A particle in a floor plan of twelve rectangles

· A · · · ·
B C D E F G
H I J · · ·
· K L · · ·

The columns are 2, 2, 2, 2, 1 and 3 wide, and the rows, from the top, 2, 1, 2 and 2 high. Bound the lowest eigenvalue λ of the continuum −∇² in the lettered region, with ψ = 0 on its walls. Which shared edges matter most to the lower bound?

Bounds are rounded outwards (lower ones down, upper ones up). Gaps and losses come from the printed bounds.

Enlarging the region lowers λ, so the enclosing 12×7 box gives λ ≥ π²(1/144 + 1/49) ≥ 0.2699. Rounding it into a disc of the same area 36 also lowers it (Faber–Krahn), so λ ≥ 2.4048²π/36 ≥ 0.5046. Along a wall-to-wall chord of length ℓ, the kinetic energy is at least π²/ℓ² per unit probability. Summed over the axis-parallel chords through a point, 1/ℓ² is 1/144 + 1/49 = 193/7056 in C; 1/144 + 1/25 = 169/3600 in D; 1/49 + 1/36 = 85/1764 in I; 1/36 + 1/25 = 61/900 in J; 1/49 + 1/16 = 65/784 in K; 1/25 + 1/16 = 41/400 in L; and no less in A, B, E, F, G and H. So λ ≥ 193π²/7056 ≥ 0.2699.

The inscribed 4×5 rectangle CDIJKL gives λ ≤ 41π²/400 ≤ 1.012. A better trial state mixes the normalized ground states of three rectangles, each extended by zero: u₁ on CDIJKL (4×5, level 1.012), u₂ on BCDHIJ (6×3, level 1.371) and u₃ on ACIK (2×7, level 2.669). Where they overlap, (∫uᵢuⱼ, ∫∇uᵢ·∇uⱼ) is (0.593, 0.398) for u₁u₂; (0.515, 0.422) for u₁u₃; (0.571, 0.272) for u₂u₃. These are rounded to the safe side, and ψ = 10u₁ + 4u₂ + u₃ has ∫ψ² ≥ 179.308 and ∫|∇ψ|² ≤ 168.261, so λ ≤ 0.9384.

Hersch's method gives each shared edge its own number p, and adds p∫ψ² over that edge to the energy on one side and −p∫ψ² on the other, which changes nothing in total. Each rectangle then separates into intervals with these Robin coefficients at their ends (∞ at walls), and λ is at least the lowest rectangle's level. The table gives each interval's two coefficients and its ground state, with rounded constants and coordinates measured within the rectangle, and adds up the exact levels, each rounded down.

rectangle | x ends: ground state | y ends: ground state | level ≥
A | (∞, ∞): sin(πx/2) | (−1.32, ∞): sinh(1.31(2−y)) | 2.467 − 1.706 = 0.761
B | (∞, −0.74): sinh(0.630x) | (−0.58, ∞): sin(1.08(1−y)) | −0.397 + 1.159 = 0.762
C | (0.74, 0.63): cos(0.743x − 0.78) | (−0.45, 1.32): sin(0.462(1−y) + 0.34) | 0.552 + 0.213 = 0.765
D | (−0.63, 3.01): sinh(0.534(2−x) + 0.18) | (−0.62, ∞): sin(1.03(1−y)) | −0.286 + 1.057 = 0.771
E | (−3.01, 3.01): exp(−3.01x) | (∞, ∞): sin(πy) | −9.061 + 9.869 = 0.808
F | (−3.01, 3.01): exp(−3.01x) | (∞, ∞): sin(πy) | −9.061 + 9.869 = 0.808
G | (−3.01, ∞): sinh(3.01(3−x)) | (∞, ∞): sin(πy) | −9.061 + 9.869 = 0.808
H | (∞, −0.69): sinh(0.555x) | (∞, 0.58): sin(1.04y) | −0.308 + 1.081 = 0.773
I | (0.69, 0.2): cos(0.593x − 0.86) | (0.51, 0.45): cos(0.642y − 0.67) | 0.351 + 0.411 = 0.762
J | (−0.2, ∞): sin(0.632(2−x)) | (0.26, 0.62): cos(0.603y − 0.41) | 0.399 + 0.363 = 0.762
K | (∞, 0.17): sin(0.881x) | (∞, −0.51): sinh(0.123y) | 0.775 − 0.016 = 0.759
L | (−0.17, ∞): sin(0.659(2−x)) | (∞, −0.26): sin(0.572y) | 0.434 + 0.327 = 0.761

Hence λ ≥ 0.759, set by K. Subdividing tightens this. Each row below uses the optimal p on its grid for the lower bound, and Rayleigh–Ritz with piecewise biquadratic functions for the upper one. Graded parts grow as 1:3:5:… from both ends.

parts per side | numbers p | functions | lower | upper | gap/upper | time
1 | 14 | 29 | 0.764 | 0.828 | 7.7% | 7 ms
2 equal | 76 | 153 | 0.782 | 0.821 | 4.8% | 20 ms
4 equal | 344 | 689 | 0.798 | 0.818 | 2.4% | 40 ms
8 equal | 1456 | 2913 | 0.8077 | 0.8159 | 1.0% | 0.2 s
8 graded | 1456 | 2913 | 0.8111 | 0.8152 | 0.50% | 0.2 s
16 graded | 5984 | 11969 | 0.8138 | 0.8151 | 0.16% | 0.8 s

The certificate's 0.759 closes 82% of the gap between Faber–Krahn's 0.5046 and the upper bound 0.8151.

The undivided rectangles give 0.7640 with optimal p. Here one edge at a time is held at p = 0, a plain Neumann cut, and the others are re-optimized.

edge | size of its best p | λ ≥ | loss
H–I | 0.69 | 0.6467 | 0.1173
A–C | 1.32 | 0.6500 | 0.1140
I–K | 0.50 | 0.6672 | 0.0968
C–I | 0.45 | 0.6798 | 0.0842
D–J | 0.62 | 0.7198 | 0.0442
I–J | 0.20 | 0.7323 | 0.0317
B–H | 0.58 | 0.7384 | 0.0256
B–C | 0.74 | 0.7384 | 0.0256
C–D | 0.63 | 0.7421 | 0.0219
J–L | 0.26 | 0.7476 | 0.0164
K–L | 0.16 | 0.7582 | 0.0058
D–E | 3.02 | 0.7590 | 0.0050
E–F or F–G | 3.02 | 0.7640 | <0.0001

The largest p, 3.02 at D–E (tied with two others), isn't the most needed: its two rectangles hold 2.3% of the best trial state, and those of H–I hold 47%.